Temple's bound with a proved gap for a pentagonal prism in the Hubbard model

The 10 sites have one orbital each, and the 15 bonds are 1–2–3–4–5, 6–7–8–9–10, 1–5, 1–6, 2–7, 3–8, 4–9, 5–10 and 6–10. The Hamiltonian is H = −t Σ hᵢⱼ + U Σ nᵢ↑nᵢ↓, where hᵢⱼ = Σσ (c†ᵢσ cⱼσ + h.c.) hops along a bond. Here t = 1 and U = 1.5, so energies are in units of t.

With eight electrons and total spin 0, this finite lattice model has 13,860 multiplets, with energies E₀ ≤ E₁ ≤ …. We bound E₀ from both sides, using only products of the Hamiltonian with vectors.

Bounds are rounded outwards: lower ones (including Temple's ρ) down, and upper ones (the mean energies) up. Differences and percentages come from the printed numbers.

Temple's inequality says that a state with mean energy m and variance σ² gives E₀ ≥ m − σ²/(ρ − m), provided that m < ρ ≤ E₁. It follows from ⟨(H − E₀)(H − ρ)⟩ ≥ 0. A Ritz value for E₁ is an upper bound, so it can't serve as ρ. But the repulsion is positive, so no level Eⱼ falls as U grows, and at U = 0 all are known. The one-electron levels are −3, −1.618 (twice), −1, 0.382 (twice), 0.618 (twice) and 2.618 (twice). Listing their occupations from the lowest up, the free singlets begin:

level | occupations | energy
E₀ | 2222 | −14.472
E₁–E₂ | 22211, 222101 | −13.090
E₃–E₄ | 2221001, 22210001 | −12.854
E₅–E₈ | 21221, 212201, 22121, … | −12.472
E₉–E₁₂ | 2122001, 21220001, 2212001, … | −12.236
E₁₃–E₁₅ | 22202, 222011, 222002 | −11.708
E₁₆–E₁₉ | 2220101, 22201001, 2220011, … | −11.472

The free E₁ gives ρ = −13.091, but at U = 1.5 the best trial state has m = −12.346305, which is above it. So start from E₁₆ ≥ −11.473 and raise U in steps, with the start and the steps planned from the numerical low spectrum up to the final U. Eⱼ ≥ x means that at most j levels lie below x, so finding i of them in a window under x leaves at most j − i below the window, there and at all larger U. Residuals verify each value to 10⁻⁴ (0.9 s in all, without the planning).

U | known | eigenvalues found below that | conclusion
0.1 | E₁₆ ≥ −11.473 | −11.5408, −11.5503, −11.5503 | E₁₃ ≥ −11.551
0.4 | E₁₃ ≥ −11.551 | −11.5794, −11.5794, −11.5841, −11.5841, −11.7730, −11.8150, −11.8150, −11.85893 | E₅ ≥ −11.860
0.6 | E₅ ≥ −11.860 | −11.89694, −11.89694 | E₃ ≥ −11.898
0.75 | E₃ ≥ −11.898 | −11.9025, −11.9025 | E₁ ≥ −11.903

So ρ = −11.903 is valid at U = 1.5, whereas such a chain from E₉ or E₁₃ is estimated to end near −12.60 or −12.28. The trial states are Lanczos vectors grown from the free ground singlet, which has Σ⟨nᵢ↑nᵢ↓⟩ = 10×0.160 = 1.600, and so m ≈ −14.472 + 1.5×1.600. The tridiagonal matrix begins with −12.07, −5.73, −3.10, −0.32, 1.69 on its diagonal and 1.25, 2.56, 4.16, 4.84 beside it. Lehmann's bound is Temple's for the vector of the same Krylov space that makes it highest. Widths are shares of the 0.274 that m gains in all.

Lanczos steps | m ≥ E₀ | σ² | ρ − m | Temple | width | Lehmann | width
0 | −12.072 | 1.575 | 0.169 | −21.4 | 3404% | −21.4 | 3404%
1 | −12.311 | 0.230 | 0.408 | −12.88 | 208% | −12.81 | 182%
2 | −12.339 | 0.0573 | 0.436 | −12.48 | 51% | −12.45 | 41%
3 | −12.3447 | 0.0135 | 0.4417 | −12.376 | 11% | −12.368 | 8.5%
4 | −12.34595 | 0.00340 | 0.44295 | −12.3537 | 2.8% | −12.3517 | 2.1%
6 | −12.34628 | 0.000219 | 0.44328 | −12.34678 | 0.18% | −12.34665 | 0.14%
8 | −12.346305 | 0.000015 | 0.443305 | −12.346339 | 0.012% | −12.346330 | 0.0091%

Taking E₀ ≈ −12.346305, after one step the upper bound is off by 0.035 and Temple's by 0.53. The inequality allows the admixed states to sit at ρ, 0.443 above E₀, while their typical excitation energy σ²/(m − E₀) is 0.230/0.035 ≈ 6.6. The numerical E₁ ≈ −10.889 in place of ρ would narrow Temple's last bracket by a factor of 3.29. Temple's last bound is −12.346339, and Lehmann's best gives −12.346330 ≤ E₀ ≤ −12.346305. This singlet is nondegenerate, with the next at least 0.443305 higher.